Quantum Max Cut on a tree with 14 vertices

On 14 qubits, hᵢⱼ = (1 − SWAPᵢⱼ)/2 projects on a singlet. Bound the top eigenvalue λ of Σ hᵢⱼ over the 13 edges 1–2, 2–3, 2–4, 4–5, 5–6, 5–7, 7–8, 8–9, 9–10, 9–11, 11–12, 12–13, 13–14.

Bounds are rounded outwards (lower ones down, upper ones up). Percentages come from the printed bounds, and the share of λ that the matching achieves is rounded down.

Any state's score bounds λ from below. A maximum cut, {1,3,4,6,7,9,12,14} | {2,5,8,10,11,13}, takes every edge, and scores 13/2 as a product state. Singlets on the matching 2–4, 5–6, 7–8, 9–10, 11–12, 13–14 leave 1/4 on the other edges, and score 6 + 7/4 = 7.75.

From above, a star of d edges has Σh ≤ (d+1)/2, so the positive parts of 2⟨h⟩ − 1 form a fractional matching. Its dual, yᵢ + yⱼ ≥ 1 with y = 1 on {2,5,7,9,11,13} (0 elsewhere), gives λ ≤ (13 + 6)/2 = 9.5.

Squares of Hermitian operators are nonnegative, and expand by h² = h and {hᵢⱼ, hᵢₖ} = (hᵢⱼ + hᵢₖ − hⱼₖ)/2.
  (2 − (h₁,₂ + h₂,₃ + h₂,₄))² = 4 − 2(h₁,₂ + h₂,₃ + h₂,₄) − 0.5(h₁,₃ + h₁,₄ + h₃,₄), weight 135
  (9 − 5(h₄,₅ + h₅,₆) − 3h₅,₇)² = 81 − 45(h₄,₅ + h₅,₆) − 30h₅,₇ − 12.5h₄,₆ − 7.5(h₄,₇ + h₆,₇), weight 6
  (4 − 2h₅,₇ − 3h₇,₈)² = 16 − 9h₅,₇ − 12h₇,₈ − 3h₅,₈, weight 10
  (4 − 3h₇,₈ − 2h₈,₉)² = 16 − 12h₇,₈ − 9h₈,₉ − 3h₇,₉, weight 12
  (3 − (h₈,₉ + h₉,₁₁) − 2h₉,₁₀)² = 9 − 3.5(h₈,₉ + h₉,₁₁) − 6h₉,₁₀ − (h₈,₁₀ + h₁₀,₁₁) − 0.5h₈,₁₁, weight 45
  (4 − 2h₉,₁₁ − 3h₁₁,₁₂)² = 16 − 9h₉,₁₁ − 12h₁₁,₁₂ − 3h₉,₁₂, weight 12
  (5 − 4h₁₁,₁₂ − 2h₁₂,₁₃)² = 25 − 20h₁₁,₁₂ − 12h₁₂,₁₃ − 4h₁₁,₁₃, weight 6
  (4 − 2h₁₂,₁₃ − 3h₁₃,₁₄)² = 16 − 9h₁₂,₁₃ − 12h₁₃,₁₄ − 3h₁₂,₁₄, weight 22
The weighted sum is ≥ 0, with constant 135×4 + 6×81 + 10×16 + 12×16 + 45×9 + 12×16 + 6×25 + 22×16 = 2477. Dropping non-edges, each coefficient of −h should reach 270:
  1–2, 2–3: 135×2 = 270
  2–4: 135×2 = 270
  4–5: 6×45 = 270
  5–6: 6×45 = 270
  5–7: 6×30 + 10×9 = 270
  7–8: 10×12 + 12×12 = 264, short by 6
  8–9: 12×9 + 45×3.5 = 265.5, short by 4.5
  9–10: 45×6 = 270
  9–11: 45×3.5 + 12×9 = 265.5, short by 4.5
  11–12: 12×12 + 6×20 = 264, short by 6
  12–13: 6×12 + 22×9 = 270
  13–14: 22×12 = 264, short by 6
Since h ≤ 1, λ ≤ (2477 + 27)/270 < 9.2741.

Diagonalization certifies 8.9071 ≤ λ ≤ 8.9072. Measured from the lower end, the stars are 6.7% off and these squares 4.1%. At level k of a hierarchy, a semidefinite program finds the best sum of squares of degree-k polynomials in Paulis or swaps:
  Pauli level 1 (79 moments): λ ≤ 13.0001, 46% off
  swap level 1 (2356 moments, 3 s): λ ≤ 8.9600, 0.59% off
  Pauli level 2 (2356 moments, 4 s): λ ≤ 8.9236, 0.19% off

Uncertified ⟨h⟩ at swap level 1 (in brackets, the top eigenstate), for one edge of each symmetry class: 0.68 (0.69) on 1–2, 0.61 (0.59) on 2–4, 0.65 (0.62) on 4–5, 0.75 (0.78) on 5–6, 0.53 (0.50) on 5–7, 0.86 (0.87) on 7–8, 0.54 (0.51) on 8–9, 0.83 (0.86) on 9–10, 0.52 (0.51) on 9–11, 0.86 (0.86) on 11–12, 0.53 (0.52) on 12–13, 0.91 (0.92) on 13–14.

By the printed squares alone, the matching achieves 7.75/9.2741 ≥ 83.5% of λ.